5 to 70 fermions held together by a power-law potential

N identical fermions move in the three-dimensional continuum at zero total momentum, with H = Σpᵢ²/2m + Σv(rᵢⱼ) over all pairs and v(r) = r⁴. Units are ħ = m = 1. They have two spin states. Bound the bottom E of the spectrum when these hold 3 + 2, 9 + 8 or 35 + 35 particles.

Bounds are rounded outwards (lower ones down, upper ones up), with each boson energy in the summary rounded up. Gaps come from the printed numbers.

Pairs. At zero total momentum H is the sum over pairs of ap² + v with a = 2/N (Hall–Post), so an even pair is above that operator's lowest even level, and an odd pair above its lowest odd one. Even pairs outnumber odd ones by at most Σ(column − row) over the Young diagram whose columns are the spin populations.
Stars. H is also half the sum, over each choice of a central particle, of the others moving independently around it in ap² + v with a = 1/(N − 1) (Lévy-Leblond). They must fill its levels by Pauli's rule. Let Fₙ be the sum of the lowest n states; labels such as 1p count the levels within a partial wave. A spin state with n particles then contributes [(N − n)Fₙ + nFₙ₋₁]/2.
Upper bounds come from determinants of oscillator orbitals, the lowest being exp(−r²/2s), filled in the order x, y, z, xx, xy, xz, yy, …. With Q quanta, their internal kinetic energy is (Q + (3/2)(N − 1))/2s, and their potential energy is a sum of Talmi integrals Iₖ, the means of v in the densities r²ᵏ exp(−r²/2s). As v is convex in r², any tangent α + λr² lies below it, and that solvable problem bounds E from the same side (envelope theory).

N = 3 + 2. At a = 2/5 the even and odd levels are at least 2.062 and 3.859. The diagram gives −2, so at least 6 of the 10 pairs are odd, and E ≥ 4 × 2.062 + 6 × 3.859 ≥ 31.40. At a = 1/4 the lowest states are at or above 1.507 (1s) and 2.820 (1p ×3), so E ≥ F₃ + 3 F₂ + F₁ = 1 × 7.147 + 3 × 4.327 + 1 × 1.507 ≥ 21.63. The determinant has Q = 3 and ⟨H⟩ = 4.5/s + (7/2)I₀ + (11/2)I₁ + I₂. At s = 0.194, I₀, I₁, … ≈ 0.5645, 1.317, 2.371, so ⟨H⟩ ≈ 23.20 + 11.59 and E ≤ 34.79. The tangent at r = 1 has α ≈ −1.000 and λ ≈ 2.000, so E ≥ 10α + 9√(10λ) ≥ 30.24.

N = 9 + 8. At a = 2/17 the even and odd levels are at least 0.912 and 1.706. The diagram gives −56, so at least 96 of the 136 pairs are odd, and E ≥ 40 × 0.912 + 96 × 1.706 ≥ 200.2. At a = 1/16 the lowest states are at or above 0.598 (1s), 1.119 (1p ×3) and 1.707 (1d ×5), so E ≥ 4 F₉ + 9 F₈ + 4 F₇ = 4 × 12.490 + 9 × 10.783 + 4 × 9.076 ≥ 183.3. The determinant has Q = 24 and ⟨H⟩ = 24/s + (187/8)I₀ + (619/8)I₁ − (95/8)I₂ + (305/8)I₃ + 9I₄. At s = 0.118, I₀, I₁, … ≈ 0.20886, 0.48734, 0.87721, 1.3785, 1.9911, so ⟨H⟩ ≈ 203.39 + 102.65 and E ≤ 306.1. The tangent at r = 0.9 has α ≈ −0.6561 and λ ≈ 1.620, so E ≥ 136α + 48√(34λ) ≥ 267.0.

N = 35 + 35. At a = 1/35 the even and odd levels are at least 0.3551 and 0.6643. The diagram gives −1155, so at least 1785 of the 2415 pairs are odd, and E ≥ 630 × 0.3551 + 1785 × 0.6643 ≥ 1409. At a = 1/69 the lowest states are at or above 0.2258 (1s), 0.4225 (1p ×3), 0.6445 (1d ×5), 0.6921 (2s), 0.8870 (1f ×7), 0.9530 (2p ×3), 1.1473 (1g ×9), 1.2271 (2d ×5) and 1.2624 (3s), so E ≥ 35 F₃₅ + 35 F₃₄ = 35 × 32.1995 + 35 × 30.9371 ≥ 2209. The determinant has Q = 210 and ⟨H⟩ ≈ 156.75/s + (2.99775×10⁵) s². At s = 0.0639, ⟨H⟩ ≈ 2453.1 + 1224.0 and E ≤ 3678. The tangent at r = 0.817 has α ≈ −0.44554 and λ ≈ 1.3350, so E ≥ 2415α + 313.5√(140λ) ≥ 3209.

Summary. The first bound puts every pair in the even level. The gap is between the best lower bound and the upper one, relative to the trial state's kinetic energy.
N | no Pauli rule | parity | stars | envelope | upper bound | gap
3 + 2 | 20.62 | 31.40 | 21.63 | 30.24 | 34.79 | 15% (parity)
9 + 8 | 124.0 | 200.2 | 183.3 | 267.0 | 306.1 | 19% (envelope)
35 + 35 | 857 | 1409 | 2209 | 3209 | 3678 | 19% (envelope)
Subtracting the energy of a Gaussian state of as many bosons proves that antisymmetry costs at least 31.40 − 20.89 = 10.51 for N = 5, 267.0 − 125.7 = 141.3 for N = 17 and 3209 − 869 = 2340 for N = 70.